A sum of squares for a multi-spin Ising model in a transverse field on a star with three arms

Each site has a spin ½ with Pauli matrices X, Y, Z, and a string is a product of these. Enclose the lowest eigenvalue E₀ of
  (a) H = −2Z₁Z₃Z₄ − 2Z₁Z₂Z₃ − 2Z₁Z₂Z₄ − 5X₁ − X₂ − X₃ − X₄
  (b) H = −4Z₁Z₃Z₄ − 4Z₁Z₂Z₃ − 4Z₁Z₂Z₄ − 2X₁ − X₂ − X₃ − 2X₄

Bounds are rounded outwards (lower ones down, upper ones up). Unless stated otherwise, percentages come from the rounded numbers as printed.

(a) Giving each term its own lowest eigenvalue, E₀ ≥ −14. The aim is to write the energy as a constant plus squares A†A, whose means cannot be negative. H is unchanged by the site permutations (2 3 4) and (2 3). Average the ground state over the group that these generate, and write ≃ between operators that then have equal means. Then H ≃ −6Z₁Z₂Z₃ − 5X₁ − 3X₂. In A†A, two strings with real coefficients leave a cross term only if they commute, and a relative factor i reverses that. Take
  A₁ = 2 − 5Z₁Z₃Z₄ − iZ₁Y₂Z₃ + 4iY₁Z₃Z₄ + Z₂Z₃ + Z₂Z₄
    A₁†A₁ = 48 − 20Z₁Z₃Z₄ + 4Z₂Z₃ + 4Z₂Z₄ − 40X₁ − 10Z₁Z₂Z₄ − 10Z₁Z₂Z₃ − 2Z₁X₂ − 2Z₁X₂Z₃Z₄ + 2Z₃Z₄ ≃ 48 − 40Z₁Z₂Z₃ + 10Z₂Z₃ − 40X₁ − 2Z₁X₂ − 2Z₁Z₂Z₃X₄
  A₂ = 6 − 6X₃ − iZ₁Z₂Y₃ − iZ₁Y₃Z₄ − Z₂Z₃ − 2Z₃Z₄
    A₂†A₂ = 79 − 72X₃ − 12Z₂Z₃ − 24Z₃Z₄ − 12Z₁Z₂Z₃ − 12Z₁Z₃Z₄ + 6Z₂Z₄ + 6Z₁X₃ + 6Z₁Z₂X₃Z₄ ≃ 79 − 72X₂ − 30Z₂Z₃ − 24Z₁Z₂Z₃ + 6Z₁X₂ + 6Z₁Z₂Z₃X₄
Let W = 3A₁†A₁ + A₂†A₂, and compare it with the energy term by term:
operator | coefficient in W | in 24H
Z₁Z₂Z₃ | 3·(−40) − 24 = −144 | −144
X₁ | 3·(−40) = −120 | −120
X₂ | −72 | −72
Z₂Z₃ | 3·10 − 30 = 0 | 0
Z₁X₂ | 3·(−2) + 6 = 0 | 0
Z₁Z₂Z₃X₄ | 3·(−2) + 6 = 0 | 0
1 | 3·48 + 79 = 223 | 0
So 24H ≃ W − 223. As ⟨W⟩ ≥ 0, E₀ ≥ −223/24 ≥ −9.2917.

For an upper bound, start from the state with X₁ = X₂ = X₃ = X₄ = 1. With c = cos θ and s = sin θ, U = exp(iθG/2) has U†PU = cP + i·sPG if P anticommutes with G. Apply U in turn for
  G = Z₁Y₂Z₄, c₁ = 24/25, s₁ = 7/25
  G = Z₁Y₃Z₄, c₂ = 24/25, s₂ = 7/25
  G = Z₁Y₂Z₃, c₃ = 24/25, s₃ = 7/25
Only products of the fixed strings have nonzero means in the starting state, so ⟨Z₁Z₃Z₄⟩ = s₂ = 7/25, ⟨Z₁Z₂Z₃⟩ = c₁s₃ = 168/625, ⟨Z₁Z₂Z₄⟩ = s₁c₃ = 168/625, ⟨X₁⟩ = c₁c₂c₃ = 13824/15625, ⟨X₂⟩ = c₁c₃ = 576/625, ⟨X₃⟩ = c₂c₃ = 576/625, ⟨X₄⟩ = c₁c₂ = 576/625. This gives ⟨H⟩ = −2·(7/25) − 2·(168/625) − 2·(168/625) − 5·(13824/15625) − 576/625 − 576/625 − 576/625 ≤ −8.8236.

Hence −9.2917 ≤ E₀ ≤ −8.8236, a gap of 5.3% of the trial energy's depth below the spectrum's mean (at 0). Numerically (uncertified) E₀ ≈ −9.0828, so the upper bound has 55% of the slack. Of the unrounded lower bound's slack in the ground state, in shares rounded to add up, the squares in turn hold 81%, 19%.

(b) Term by term, E₀ ≥ −18. H is unchanged by the site permutation (2 3). Average the ground state over the group that this generates, and write ≃ between operators that then have equal means. Then H ≃ −8Z₁Z₂Z₄ − 4Z₁Z₂Z₃ − 2X₁ − 2X₂ − 2X₄. Take
  A₁ = 4 − 10Z₁Z₃Z₄ + 2Z₁Z₂Z₃ − 2Z₁ + 2iY₁ − 3iY₁Z₂Z₃ + iY₁Z₂Z₄ + 2iY₁Z₃Z₄ − iZ₁Z₂Y₄ + 3iZ₁Z₃Y₄ + 2Z₂Z₃ + 3Z₂Z₄ + Z₃Z₄
    A₁†A₁ = 166 − 72Z₁Z₃Z₄ − 52Z₁Z₂Z₃ − 28Z₁ − 20Z₂Z₄ + 62Z₃Z₄ − 44X₁Z₃Z₄ + 64X₁Z₂Z₄ − 60X₁ + 20Z₂Z₃X₄ − 60X₄ − 48Z₁Z₂Z₄ + 10X₁X₄ + 2X₁Z₂Z₃X₄ + 16Z₁Z₂Z₃X₄ ≃ 166 − 120Z₁Z₂Z₄ − 52Z₁Z₂Z₃ − 28Z₁ + 42Z₂Z₄ + 20X₁Z₂Z₄ − 60X₁ + 20Z₂Z₃X₄ − 60X₄ + 10X₁X₄ + 2X₁Z₂Z₃X₄ + 16Z₁Z₂Z₃X₄
  A₂ = 10 − 5Z₁Z₃Z₄ − 3Z₁Z₂Z₃ − 3X₃ + 3iY₁ − 2iY₁Z₂Z₄ + 2iZ₁Z₂Y₄ − 3Z₃Z₄
    A₂†A₂ = 169 − 100Z₁Z₃Z₄ − 60Z₁Z₂Z₃ − 60X₃ − 60Z₃Z₄ + 18Z₂Z₄ − 18X₁Z₃Z₄ + 2X₁Z₂Z₃ − 20Z₂Z₃X₄ + 30Z₁ + 18Z₁Z₂Z₄ − 8X₁X₄ − 12Z₁Z₂Z₃X₄ ≃ 169 − 82Z₁Z₂Z₄ − 60Z₁Z₂Z₃ − 60X₂ − 42Z₂Z₄ − 18X₁Z₂Z₄ + 2X₁Z₂Z₃ − 20Z₂Z₃X₄ + 30Z₁ − 8X₁X₄ − 12Z₁Z₂Z₃X₄
Let W = A₁†A₁ + A₂†A₂:
operator | in W | in 30H
Z₁Z₂Z₄ | −120 − 82 = −202 | −240
Z₁Z₂Z₃ | −52 − 60 = −112 | −120
X₁ | −60 | −60
X₂ | −60 | −60
X₄ | −60 | −60
Z₁ | −28 + 30 = 2 | 0
Z₂Z₄ | 42 − 42 = 0 | 0
X₁Z₂Z₄ | 20 − 18 = 2 | 0
Z₂Z₃X₄ | 20 − 20 = 0 | 0
X₁X₄ | 10 − 8 = 2 | 0
X₁Z₂Z₃X₄ | 2 | 0
Z₁Z₂Z₃X₄ | 16 − 12 = 4 | 0
X₁Z₂Z₃ | 2 | 0
1 | 166 + 169 = 335 | 0
So 30H ≃ W − 335 − 38Z₁Z₂Z₄ − 8Z₁Z₂Z₃ − 2Z₁ − 2X₁Z₂Z₄ − 2X₁X₄ − 2X₁Z₂Z₃X₄ − 4Z₁Z₂Z₃X₄ − 2X₁Z₂Z₃. As ⟨W⟩ ≥ 0 and no string's mean exceeds 1 in size, E₀ ≥ (−335 − 38 − 8 − 2 − 2 − 2 − 2 − 4 − 2)/30 = −79/6 ≥ −13.1667.

For an upper bound, start from the uniform mixture with Z₁Z₂Z₃ = Z₁Z₂Z₄ = Z₁Z₃Z₄ = 1. Apply U in turn for
  G = Z₁Z₃Y₄, c₁ = 24/25, s₁ = −7/25
  G = Y₁Z₂Z₃, c₂ = 40/41, s₂ = −9/41
Then ⟨Z₁Z₃Z₄⟩ = ⟨Z₁Z₂Z₄⟩ = c₁c₂ = 192/205, ⟨Z₁Z₂Z₃⟩ = c₂ = 40/41, ⟨X₁⟩ = −s₂ = 9/41, ⟨X₂⟩ = ⟨X₃⟩ = 0, ⟨X₄⟩ = −s₁ = 7/25. This gives ⟨H⟩ = −4·(192/205) − 4·(40/41) − 4·(192/205) − 2·(9/41) − 2·(7/25) ≤ −12.3941.

Hence −13.1667 ≤ E₀ ≤ −12.3941, a gap of 6.2% of the trial energy's depth below the spectrum's mean (at 0). Numerically E₀ ≈ −12.6262, so the lower bound has 70% of the slack. The squares hold 9%, 11%, and the leftover terms 80%.